Ground-state bootstrap of a circuit of five Josephson junctions on three islands

Superconducting islands 1, 2 and 3 and the ground, 0, are joined by the junctions 1–0 (area 0.75), 1–2 (flux phase π), 1–3 (flux phase π), 2–0 and 3–0. A junction of the default area, 1, has capacitance C and Josephson energy 2, in units of e²/2C. A further capacitance 2C joins 2–3. H = 4nᵀc⁻¹n + V, where c is the capacitance matrix in units of C, nⱼ = −i ∂/∂φⱼ counts Cooper pairs, with no cut-off, and
  V = −1.5 cos φ₁ − 2 cos φ₂ − 2 cos φ₃ + 2 cos(φ₁ − φ₃) + 2 cos(φ₁ − φ₂).
Bound the ground energy E₀ on both sides.

Bounds, including derived ones, are rounded outwards (lower ones down, upper ones up). Gaps and growth factors come from the printed numbers.

Here c = [2.75, −1, −1; −1, 4, −2; −1, −2, 4], so the charging energy is (48n₁² + 48n₁n₂ + 48n₁n₃ + 40n₂² + 52n₂n₃ + 40n₃²)/21. The ground state is invariant under (φ₁, φ₂, φ₃) → (−φ₁, −φ₂, −φ₃) and (φ₂, φ₃) → (φ₃, φ₂). For an angle θ, write i[H, θ] = 2κm with [θ, m] = i, and V′ = i[m, V]. The stationarity of m sin tθ is the recursion 2κt⟨m cos tθ m⟩ = ⟨V′ sin tθ⟩ − ½κt³⟨cos tθ⟩. For instance, at t = 1:
  θ = φ₁: κ = 16/7, m = n₁ + 0.5n₂ + 0.5n₃, V′ = 1.5 sin φ₁ + sin φ₂ + sin φ₃ − sin(φ₁ − φ₃) − sin(φ₁ − φ₂)
    ⟨m cos θ m⟩ = (21 − 32⟨cos φ₁⟩ − 14⟨cos φ₂⟩ − 14⟨cos φ₃⟩ − 21⟨cos 2φ₁⟩ − 14⟨cos(φ₁ + φ₂)⟩ − 14⟨cos(φ₁ + φ₃)⟩ + 14⟨cos(φ₁ − φ₃)⟩ + 14⟨cos(φ₁ − φ₂)⟩ + 14⟨cos(2φ₁ − φ₃)⟩ + 14⟨cos(2φ₁ − φ₂)⟩)/128
  θ = φ₁ − φ₃: κ = 40/21, m = 0.6n₁ − 0.05n₂ − 0.4n₃, V′ = 0.9 sin φ₁ − 0.1 sin φ₂ − 0.8 sin φ₃ − 2 sin(φ₁ − φ₃) − 1.3 sin(φ₁ − φ₂)
    ⟨m cos θ m⟩ = (−420 + 168⟨cos φ₁⟩ + 189⟨cos φ₃⟩ − 400⟨cos(φ₁ − φ₃)⟩ − 273⟨cos(φ₂ − φ₃)⟩ − 189⟨cos(2φ₁ − φ₃)⟩ + 21⟨cos(φ₁ + φ₂ − φ₃)⟩ − 168⟨cos(φ₁ − 2φ₃)⟩ − 21⟨cos(φ₁ − φ₂ − φ₃)⟩ + 420⟨cos(2φ₁ − 2φ₃)⟩ + 273⟨cos(2φ₁ − φ₂ − φ₃)⟩)/1600

For a real periodic F, H is the local energy ε = (H exp F)/exp F plus a positive form in the operators ∂ⱼ − ∂ⱼF. Take
  F = 0.18 cos φ₁ + 0.44 cos φ₂ + 0.44 cos φ₃ − 0.44 cos(φ₁ − φ₃) − 0.44 cos(φ₁ − φ₂)
  ∂₁F = −0.18 sin φ₁ + 0.44 sin(φ₁ − φ₃) + 0.44 sin(φ₁ − φ₂)
  ∂₂F = −0.44 sin φ₂ − 0.44 sin(φ₁ − φ₂)
  ∂₃F = −0.44 sin φ₃ − 0.44 sin(φ₁ − φ₃)
  ε = (−20332 − 20831 cos φ₁ − 28124 cos φ₂ − 28124 cos φ₃ + 972 cos 2φ₁ + 2376 cos(φ₁ + φ₂) + 2376 cos(φ₁ + φ₃) + 28124 cos(φ₁ − φ₃) + 28124 cos(φ₁ − φ₂) + 4840 cos 2φ₂ + 6292 cos(φ₂ + φ₃) − 12584 cos(φ₂ − φ₃) + 4840 cos 2φ₃ − 2376 cos(2φ₁ − φ₃) − 2376 cos(2φ₁ − φ₂) + 484 cos(φ₁ + φ₂ − φ₃) − 3872 cos(φ₁ − 2φ₃) + 484 cos(φ₁ − φ₂ + φ₃) − 968 cos(φ₁ − φ₂ − φ₃) − 3872 cos(φ₁ − 2φ₂) + 4840 cos(2φ₁ − 2φ₃) + 6292 cos(2φ₁ − φ₂ − φ₃) + 4840 cos(2φ₁ − 2φ₂))/26250
A sum of squares proves ε ≥ −3.76, so E₀ ≥ −3.76.

At level L, an operator O combines products of up to L of V's exponentials, and of up to L − 1 with one nⱼ. Every state has ⟨O†O⟩ ≥ 0, and the ground state is stationary and has ⟨O†[H, O]⟩ ≥ 0 too. The least and greatest ⟨H⟩ that they allow bound E₀, by exactly checked semidefinite duals. The gap is from the lower bound to the best trial energy, relative to the energy gained from V, −E₀ ≈ 2.88.

L | operators | lower, from ⟨O†O⟩ alone | lower | upper | gap | seconds
1 | 14 | −3.46 | −3.28 | none | 0.14 | 0.1
2 | 78 | −2.938 | −2.898 | −0.55 | 0.0063 | 3

Trial states give E₀ ≤ −1.82 (a product state) and E₀ ≤ −2.880 (all |nⱼ| ≤ 9). With constraints left out at level 2:

restriction | lower | distance from the best trial energy grows by
no exponential multiplies an nⱼ | −3.00 | ×6.7
only multiples of one term's angle | −2.917 | ×2.1
⟨O†[H, O]⟩ ≥ 0 only at level 1, stationarity kept | −2.935 | ×3.1
no product of two exponentials | −2.974 | ×5.2
no new operator uses φ₂ or φ₃ | −2.969 | ×4.9

The constraints bound other means too. The last two columns are uncertified.

mean of | certified at level 2, with ⟨H⟩ ≤ the trial energy | an optimum of ⟨O†O⟩ ≥ 0 at level 1 | product state
cos φ₁ | [−0.481, −0.417] | −0.38 | −0.46
cos(φ₁ − φ₂) | [−0.662, −0.615] | −0.64 | −0.32
cos φ₂ | [0.615, 0.662] | 0.64 | 0.70
n₁² | [0.317, 0.390] | 0.23 | 0.12
n₁n₂ | [−0.209, −0.173] | −0.15 | 0 within 10⁻⁴
n₃² | [0.497, 0.558] | 0.40 | 0.34

The mean of −1.5 cos φ₁ is provably positive, so that term is frustrated. O = sin φ₁ − sin φ₂ − sin φ₃ + sin(φ₁ − φ₃) + sin(φ₁ − φ₂) has zero mean, ⟨O[H, O]⟩ ≤ 10.298 and ⟨O²⟩ ≥ 5.178, so E₁ − E₀ ≤ 1.989 (diagonalization gives 1.661). With a flux phase of 0 on junction 1–3 instead, level 2 and a trial state put E₀ in [−2.864, −2.852], higher by at least 0.016. Second-order perturbation theory gives −4.69, which is provably too low. The harmonic approximation min V + ½Σω, with min V ≈ −6.5 and ω ≈ 1.51, 2.31, 4, gives −2.59, which is provably too high.